The transverse-field Ising model on an 11-site fragment of the face-centred cubic lattice, at Γ = 1

With Pauli matrices on 11 sites, H = C − Γ Σ Xᵢ and C = Σ J ZᵢZⱼ over 14 bonds:
J = 1 on 1–3, 1–5, 2–4, 2–5, 3–5, 4–5, 5–6, 6–7, 7–8, 7–9, 7–10, 7–11, 8–10, 9–11
Bound the lowest energy E₀.

Bounds are rounded outwards (lower ones down, upper ones up), and the values g(b) are rounded down before they are summed. Errors come from the printed bounds.

C is least, −6, in 162 configurations, such as {5,7} down, which frustrates 1–3, 2–4, 8–10, 9–11. So −6 − 11×1 = −17 ≤ E₀ ≤ −11, the energy with every X = 1. Give each site half of its bonds' energy, of size at most ½Σ|J|. Xᵢ anticommutes with that, so E₀ ≥ −9×√(1² + 1²) − 2×√(1² + 2.5²) ≥ −18.114. That ignores frustration. Sharing out only 0.35C, and bounding the rest by C's minimum, E₀ ≥ −0.65×6 − 9×√(1² + 0.35²) − 2×√(1² + 0.875²) ≥ −16.093.

No off-diagonal element is positive, so E₀ ≥ min Hψ/ψ over configurations, for any ψ > 0 (Barta). Take ψ = r^(C/2) with r = 0.711. If flipping site i raises C by 2bᵢ, then Hψ/ψ = Σ g(bᵢ) with g(b) = −b/2 − 0.711ᵇ, which is at least −2.682 at b = 5, −1.86 at 3, −1.506 at 2, −1.211 at 1, −1 at 0, −0.907 at −1, −0.979 at −2, −1.283 at −3, −3.004 at −5. The worst configuration at each value of C:
C | configurations | down spins of the worst | Hψ/ψ
−6 | 162 | {5,7} | 2g(5) + g(2) + 8g(0) ≥ −14.87
−4 | 324 | {1,2,7} | g(5) + 2g(2) + 7g(0) + g(−1) ≥ −13.601
−2 | 378 | {1,2,3,5,7} | g(5) + 2g(2) + 5g(0) + g(−1) + 2g(−2) ≥ −13.559
0 | 432 | {1,7} | g(5) + g(2) + 6g(0) + 2g(−2) + g(−3) ≥ −13.429
2 | 324 | {1,2,3,4,6} | g(5) + g(2) + 4g(0) + 4g(−2) + g(−3) ≥ −13.387
4 | 216 | {5} | g(5) + 5g(0) + 4g(−2) + g(−5) ≥ −14.602
6 | 132 | {1,2} | 2g(2) + 2g(0) + g(−1) + 5g(−2) + g(−5) ≥ −13.818
8 | 48 | {1,2,3,5} | g(2) + 2g(0) + g(−1) + 6g(−2) + g(−5) ≥ −13.291
10 | 26 | {1} | g(2) + g(0) + 7g(−2) + g(−3) + g(−5) ≥ −13.646
12 | 4 | {1…5} | g(0) + 8g(−2) + g(−3) + g(−5) ≥ −13.119
14 | 2 | {} | 9g(−2) + 2g(−5) ≥ −14.819
So Barta's bound is E₀ ≥ −14.87.

The eigenvector certifies −13.47311 ≤ E₀ ≤ −13.47310. It has mean X ≈ 0.84, and weight ≈ 0.53 on the 162 minima of C. Optimized Barta and Rayleigh bounds, with sizes counted after symmetry, and errors from that upper end relative to the 2.4731 that it gains below −11:
  log ψ ∝ C (1 parameter): −14.868 (56%) and −13.373 (4.0%)
  a weight per bond (3 parameters): −14.207 (30%) and −13.407 (2.7%)
  + ZᵢZⱼ at distance 2 (6 parameters): −13.896 (17%) and −13.462 (0.45%)
  + all ZᵢZⱼ (8 parameters): −13.767 (12%) and −13.4685 (0.19%)
  + any function of each bᵢ (11 parameters): −13.564 (3.7%) and −13.4714 (0.069%)
Minimizing ⟨H⟩ subject only to ⟨O†O⟩ ≥ 0 needs no enumeration. It gives −13.791 (13%; 27 moments) with O spanned by 1 and single Paulis, −13.791 (13%; 48 moments) with bond ZZ too and −13.4806 (0.30%; 204 moments, 0.2 s) with all bond strings.

The two simple lower bounds at other fields, each retuned, with wC shared out among the sites and the rest bounded by C's minimum:
Γ | w | anticommutation ≥ | r | Barta ≥ | E₀ ≤
0.25 | 0.1 | −8.54 | 0.52 | −8.09 | −7.51
3 | 1 | −36.28 | 0.8613 | −35.07 | −34.02
10 | 1 | −111.07 | 0.9524 | −110.75 | −110.33